Delsarte–Yudin and Cohn–Woo three-point bounds for 9 particles on the sphere S⁵ with the long-range repulsion −r^(3/2)

N = 9 classical particles lie on the unit sphere in ℝ⁶, and r is the chord between two. The energy E sums −r^(3/2) over all 36 pairs, and E₀ is its minimum.

Bounds are rounded outwards (lower ones down, upper ones up). The percentages that pairs and triples leave or close come from the printed bounds.

With t = x·y = 1 − r²/2, a pair has f(t) = −(2 − 2t)^(3/4). The zonal polynomials of S⁵ are P₁ = t, P₂ = (6t² − 1)/5, P₃ = (8t³ − 3t)/5, P₄ = (80t⁴ − 48t² + 3)/35, … By the addition theorem, each structure factor S_k = 1 + (2/9) Σ_pairs P_k(t) is a sum of squares. For h = Σ c_k P_k,
E = 40.5 c₀ − 4.5 h(1) + Σ_pairs (f − h) + 4.5 Σ_(k≥1) c_k S_k,
so E₀ ≥ 40.5 c₀ − 4.5 h(1) if h ≤ f and c₁, c₂, … ≥ 0.

Where should h touch f? The uniform moments are ⟨t^j⟩ = 0, 1/6, 0, … If S₁ to S_m vanished, a particle's 8 partners would have Σ t^j = 9⟨t^j⟩ − 1 = −1, 1/2, −1, … up to j = m. Rule m, the Gauss or Radau quadrature for these sums, puts w partners at each root t of a polynomial. As f's derivatives are nonnegative, its Hermite interpolant there is an h ≤ f. Each has c_k ≥ 0, and proves E₀ ≥ 4.5 Σ w f. The last column is the rule's own 1 + Σ w P_(m+1)(t), which no real configuration can make negative. All entries are calculated from the unrounded t and w.
m | polynomial | t (w) | f(t) | lower bound | S_(m+1)
1 | 8t + 1 | −1/8 (8) | −1.837 | −66.137 | −0.45
2 | (t + 1)(14t + 1) | −1 (0.46), −1/14 (7.54) | −2.828, −1.771 | −65.9559 | 0.86
At m = 3, 4t² + 10t + 1 has a root outside (−1, 1). Rule 2 has S₄ = 2.1, S₅ = 0.32, S₆ = 1.2, S₇ = 0.71, S₈ = 1.6, and nothing negative up to k = 14, so by duality those degrees add nothing.

For an explicit h of degree 2, round the nodes to −1, −0.1, −0.1 (doubled where h is tangent). Calculated unrounded and shown to 5 decimals, f's divided differences are
order 0: −2.82843, −1.80641, −1.80641
order 1: 1.13557, 1.23165
order 2: 0.10675
h = −2.82843 + 1.13557(t + 1) + 0.10675(t + 1)(t + 0.1)
= −1.68218 + 1.25299t + 0.10675t²
= −1.66439 + 1.25299 P₁ + 0.08896 P₂.
Here f − h = (t + 1)(t + 0.1)² f⁽³⁾(ξ)/6 ≥ 0, h(1) = −0.32244 and E₀ ≥ −65.957.

Could real particles follow rule 2? Call its shells A, B. The polynomials ℓ_a = Σ ℓ_ak P_k that are 1 on shell a and 0 on the others are −0.0769 − 1.0769 P₁, 1.0769 + 1.0769 P₁. Sums of their products would be uniform averages, so a pair in shell c, at t, would carry 9 Σ ℓ_ak ℓ_bk P_k(t)/n_k − ℓ_a(1)δ_bc − ℓ_b(1)δ_ac triangles with the other sides a and b, where n_k = 1, 6 counts harmonics. The table uses the unrounded t and ℓ.
ab on c | Gram determinant | count
AA on A | −4 | 0.621
AB on A | −1.148 | −1.16
BB on A | −0.02 | 8.698
AA on B | −1.148 | −0.071
AB on B | −0.02 | 0.533
BB on B | 0.984 | 6.006
The count is negative for AB on A and AA on B. The count is positive, although a negative determinant forbids the triangle, for AA on A, BB on A and AB on B.

For three distinct particles x, y, z let u = x·y, v = x·z, p = y·z − uv and q = (1 − u²)(1 − v²). The zonal polynomials of the azimuths about x become Q₀ = 1, Q₁ = p, Q₂ = (5p² − q)/4, Q₃ = (7p³ − 3pq)/4, Q₄ = (21p⁴ − 14p²q + q²)/8, Q₅ = (33p⁵ − 30p³q + 5pq²)/8, … Averaged over triples, M_k[i, j] = 7⟨u^i v^j Q_k⟩ + ⟨u^(i+j) (1 − u²)^k⟩ is positive semidefinite, by the same addition theorem, and the Gram determinant requires q ≥ p². A semidefinite program adds this up to total degree D, and interval arithmetic verifies its bound.
D | moments | nearest shells t (w) with w > 0.06, uncertified | lower bound | seconds
4 | 10 | −1 (0.4), −0.33 (0.7), −0.05 (6.9) | −65.9388 | 0.09
6 | 22 | −0.79 (0.8), −0.12 (3.3), 0.0001 (4) | −65.93120 | 0.2
8 | 40 | −1 (0.2), −0.4 (2), 0 (5.8) | −65.92590 | 0.3
10 | 66 | −1 (0.2), −0.4 (2), 0 (5.8) | no gain | 0.5
12 | 101 | −1 (0.2), −0.4 (2), 0 (5.8) | no gain | 0.6

The best of 1000 numerical descents has, numerically, the same distances around every particle. Its pairs lie at t = −1/2 (×9), 0 (×27), where f = −2.280, −1.682. Its verified energy gives −65.92590 ≤ E₀ ≤ −65.92396. Random positions average −59.483, so the correlation energy (the amount that the upper bound saves) is 6.441. Pairs alone leave 0.50% of the correlation energy. Triples close 53.5% of that at D = 4, 77.3% at D = 6, 93.9% at D = 8, 93.9% at D = 10 and 93.9% at D = 12, leaving 0.030%.

At D = 6 the gain over pairs (uncertified) falls to 12% without M₁ and 19% without M₂. It stays above 95% without any one of q ≥ p², M₀ and M₃. At D = 12, S₁ to S₄ are 0, 0.013, 1.1, 1.5 in the relaxed optimum (where 0 means under 10⁻⁴) and 0, 0, 1.2, 1.3 in the trial. On the trial, the certificate's slack comes from M₂ (62%), pairs off the contacts (25%), penalized triangles (9%) and smaller terms (4%). No pair's slack can exceed the gap, so interval bounds on it show that a ground state has every r ≥ 1.16.